Weighted cluster bounds for the Hubbard model on a two-dimensional net with four-rings and three sites per cell at n = 1

Spin-½ electrons move on an infinite two-dimensional lattice with sites A, B and C in each cell. Each cell's bonds, with the far end's cell offset in brackets, are of four types:
  α: A–B
  β: A–C, B–C(1,1)
  γ: C–C(1,0)
  δ: C–C(1,1)
Coordination numbers are 2 for A and B, and 6 for C.

  H = −Σ_bonds t T_ij + Σ_sites (U/2) q_i²,

with T_ij = Σ_σ (c†_iσ c_jσ + h.c.) and q_i = n_i − 1. Here t = 1 and U = 8. There is n = 1 electron per site, and e is the ground-state energy per site. How well do clusters of 2 to 8 sites, and stars, bound e from below?

Bounds are rounded outwards (lower ones down, upper ones up), and levels are rounded down unless marked “about”; a tiny safety margin can shift even round values. Unless stated otherwise, gaps and percentages come from the printed numbers.

Single bonds. Sharing each site's terms equally among its bonds writes H as a sum of two-site operators h.
  α, 1 per cell (1 = A, 2 = B): h = −T_12 + 2(q_1² + q_2²). With N = 0 to 4 electrons the lowest levels are 4, 1, 2 − 2√2 ≥ −0.8285, 1 and 4.
  β, 2 per cell (1 = A, 2 = C): h = −T_12 + 2 q_1² + (2/3) q_2². The levels are 8/3, 4/3 − (1/3)√13 ≥ 0.1314, 4/3 − (2/3)√13 ≥ −1.0704, 4/3 − (1/3)√13 ≥ 0.1314 and 8/3.
  γ, 1 per cell (1 = C, 2 = C): h = −T_12 + (2/3)(q_1² + q_2²). The levels are 4/3, −1/3, 2/3 − (2/3)√10 ≥ −1.4416, −1/3 and 4/3.
  δ, 1 per cell (1 = C, 2 = C): the same h as γ.
The minima add, so e ≥ [−0.8285 + 2 × (−1.0704) − 1.4416 − 1.4416]/3 ≥ −1.9509.

Stars. Give each site its own terms and half of each of its bonds. Its neighbours then enter through a single orbital 2, with hopping ½√(Σt²).
  A and B: Σt² = 2 × 1², so h = −√0.5 T_12 + 4 q_1², with lowest levels 4, 2 − 1.5√2 ≥ −0.1214, 2 − √6 ≥ −0.4495, 2 − 1.5√2 ≥ −0.1214 and 4 for N = 0 to 4.
  C: Σt² = 6 × 1², so h = −√1.5 T_12 + 4 q_1², with lowest levels 4, 2 − 0.5√22 ≥ −0.3453, 2 − √10 ≥ −1.1623, 2 − 0.5√22 ≥ −0.3453 and 4 for N = 0 to 4.
So e ≥ [2 × (−0.4495) − 1.1623]/3 = −0.6871.

Upper bounds come from trial states. Uncorrelated sites, filled at random so as to minimize just the on-site terms, have energy 0. A Hartree–Fock state in a doubled cell (local spins up to 0.47, hardly any net spin) gives e ≤ −0.3886. Separate strips holding 9/10 of the bonds, in matrix-product states of bond dimension 120, give e ≤ −0.4158. A gap is the distance from a lower bound to −0.4158, relative to the energy 0.4158 gained over the uncorrelated sites.

Anderson's clusters. Averaging a ground state over the lattice's symmetries keeps its energy and gives equivalent terms equal means. The equivalent sites are A ~ B. So if a cluster operator h has the same total coefficient, for each type of term, as one cell of H, then 3e = ⟨h⟩, which is at least the lowest level λ of h over all sectors of particle number and Sᶻ. Particle–hole symmetry makes a chemical potential unnecessary. A cluster's means refer to the lowest state of h, or to a mixture if there are several. Several clusters (I, II, …) may share h, and then their λ add. In equal sharing, each of them counts once for every symmetric copy that it has per cell. The table gives the lower bound on e when each total is shared equally, and when the shares are optimized. Sites are named by position, so B10 is site B of cell (1,0).
row | sites | shape | bonds | largest sector | equal weights | optimized | gap | seconds
(a) | A00 B00 C00; C00 C01 C11 | path; path | 1α 1β; 1γ 1δ | 9 | −1.3961 | −1.1456 | 176% | <0.1
(b) | A00 B00 C00 C11; C00 C10 C11 C21 | 4-ring; 4-ring | 1α 2β 1δ; 2γ 2δ | 36 | −0.9114 | −0.8925 | 115% | 0.1
(c) | A00 B00 C00 C11; A00 B00 C00 C10 | 4-ring; path | 1α 2β 1δ; 1α 1β 1γ | 36 | −1.2278 | −1.0693 | 157% | 0.2
(d) | A00 B00 C00 C01 C11 | 4-ring, one dangling site | 1α 2β 1γ 1δ | 100 | −0.8439 | −0.7651 | 84% | 0.1
(e) | A00 B00 C00 C10 C11 C21 | two 4-rings | 1α 2β 2γ 2δ | 400 | −0.7621 | −0.6959 | 67% | 0.3
(f) | A00 B00 C00 C01 A11 C11 | 4-ring, two dangling sites | 1α 3β 1γ 1δ | 400 | −0.8561 | −0.7388 | 78% | 0.4
(g) | A00 B00 C00 A10 C10 C11 C21 | two 4-rings, one dangling site | 1α 3β 2γ 2δ | 1225 | −0.7527 | −0.6832 | 64% | 1
(h) | A00 B00 C00 C01 A11 B11 C11 | 4-ring, three dangling sites | 2α 3β 1γ 1δ | 1225 | −0.8503 | −0.7368 | 77% | 2
(i) | A00 B00 C00 A10 B10 C10 C11 C21 | three 4-rings | 2α 4β 2γ 2δ | 4900 | −0.6707 | −0.6707 | 61% | 2
(j) | A00 B00 C00 C01 A11 C11 C21 C22 | 4-ring, four dangling sites | 1α 3β 2γ 2δ | 4900 | −0.7490 | −0.5534 | 33% | 12
With equal weights (f) and (h) each lose to some smaller cluster. At equal size, optimized (j) beats (i) despite having fewer bonds.

Number the sites as listed, from 1. Row (a) has bonds α 12, β 13 in I and γ 23, δ 13 in II. Its optimized weights round to
  h on I = −T_12 − 2 T_13 + 8.01 q_1² − 0.01 q_2² + 0.25 q_3².
  h on II = −T_23 − T_13 + 0.25 q_1² + 0.25 q_2² + 3.25 q_3².
With 0, 1, 2, … electrons the lowest levels are about 8.25, −0.35, −1.935, −1.937, −1.935, −0.35, 8.25 on I; 3.75, −0.06, −1.36, −1.500, −1.36, −0.06, 3.75 on II. The proved minima give e ≥ [−1.9368 − 1.5001]/3 ≥ −1.1457. Keeping more decimals of the minima gives −1.1456.

Row (d) has bonds α 12, β 13 25, γ 45, δ 35. Its optimized weights round to
  h = −T_12 − 0.58 T_13 − 1.42 T_25 − T_45 − T_35 + 3.06 q_1² + 4.94 q_2² − 0.06 q_3² + 0.16 q_4² + 3.9 q_5².
The levels are about 12.00, 5.72, 1.21, −1.48, −2.245, −2.295, −2.245, −1.48, 1.21, 5.72, 12.00. The proved minimum gives e ≥ −2.2951/3 ≥ −0.7651.

Row (e) has bonds α 12, β 13 25, γ 34 56, δ 35 46. Its optimized weights round to
  h = −T_12 − 2(T_13 + T_25)/2 − (T_34 + T_56)/2 − 0.93 T_35 − 0.07 T_46 + 8(q_1² + q_2²)/2 + 4.26(q_3² + q_5²)/2 − 0.26(q_4² + q_6²)/2.
The levels are about 12.00, 6.57, 2.23, −0.09, −2.065, −2.044, −2.093, −2.044, −2.065, −0.09, 2.23, 6.57, 12.00. The proved minimum gives e ≥ −2.0932/3 ≥ −0.6978. A separate certificate, not shown, has less rounded coefficients, and its own minimum over all particle numbers gives −0.6959.

Row (g) has bonds α 12, β 13 26 45, γ 35 67, δ 36 57. In its certificate, h is the sum over rows of the coefficient times the average of the operators.
operators | equal share | mean at equal shares (uncertified) | optimized coefficient, rounded
T_ij on β bonds, total −2:
  T_13 | 1/3 | 0.62 | −0.98
  T_26 | 1/3 | 0.56 | −0.84
  T_45 | 1/3 | 0.92 | −0.18
T_ij on γ bonds, total −1:
  T_35 | 1/2 | 0.69 | −0.63
  T_67 | 1/2 | 1.02 | −0.37
T_ij on δ bonds, total −1:
  T_36 | 1/2 | 0.53 | −0.8
  T_57 | 1/2 | 0.67 | −0.2
q_i² on A and B, total 8:
  q_1² | 1/3 | 0.13 | 4.2
  q_2² | 1/3 | 0.12 | 3.68
  q_4² | 1/3 | 0.08 | 0.12
q_i² on C, total 4:
  q_3² | 1/4 | 0.15 | 1.78
  q_5² | 1/4 | 0.19 | 0.86
  q_6² | 1/4 | 0.18 | 1.46
  q_7² | 1/4 | 0.17 | −0.1
The terms that leave no choice add −T_12.
The levels are about 12.00, 6.72, 2.73, 0.59, −1.06, −1.87, −2.044, −2.050, −2.044, −1.87, −1.06, 0.59, 2.73, 6.72, 12.00. The proved minimum gives e ≥ −2.0498/3 ≥ −0.6833. A separate certificate with less rounded coefficients gives −0.6832. Equal weights let ⟨T_45⟩ exceed ⟨T_26⟩ by 0.36, and the optimum brings both to about 0.68.

Reweighting (g) gains 0.0695, or 21% of its gap at equal weights. By the unrounded bounds of separate runs, reweighting only q_i² gives 24% of that gain and only T_ij gives 17%.

The gap 0.2674 of (g) splits among the terms of H by the difference of their uncertified means:
term | coefficient per site | mean in the bound | in the best trial state | part of the gap
T_ij on α bonds | −1/3 | 0.59105 | 0.67946 | −0.0295
T_ij on β bonds | −2/3 | 0.67689 | 0.48393 | 0.1286
T_ij on γ bonds | −1/3 | 0.87804 | 0.23073 | 0.2158
T_ij on δ bonds | −1/3 | 0.64271 | 0.40136 | 0.0805
q_i² on A and B | 8/3 | 0.08564 | 0.06839 | −0.0460
q_i² on C | 4/3 | 0.18274 | 0.12121 | −0.0820

Result: −0.5534 ≤ e ≤ −0.4158, a gap of 33%. The lower bound comes from row (j), by a separate certificate that is not shown. The best mean-field energy found, −0.3886, is too high by 0.0272 to 0.1648.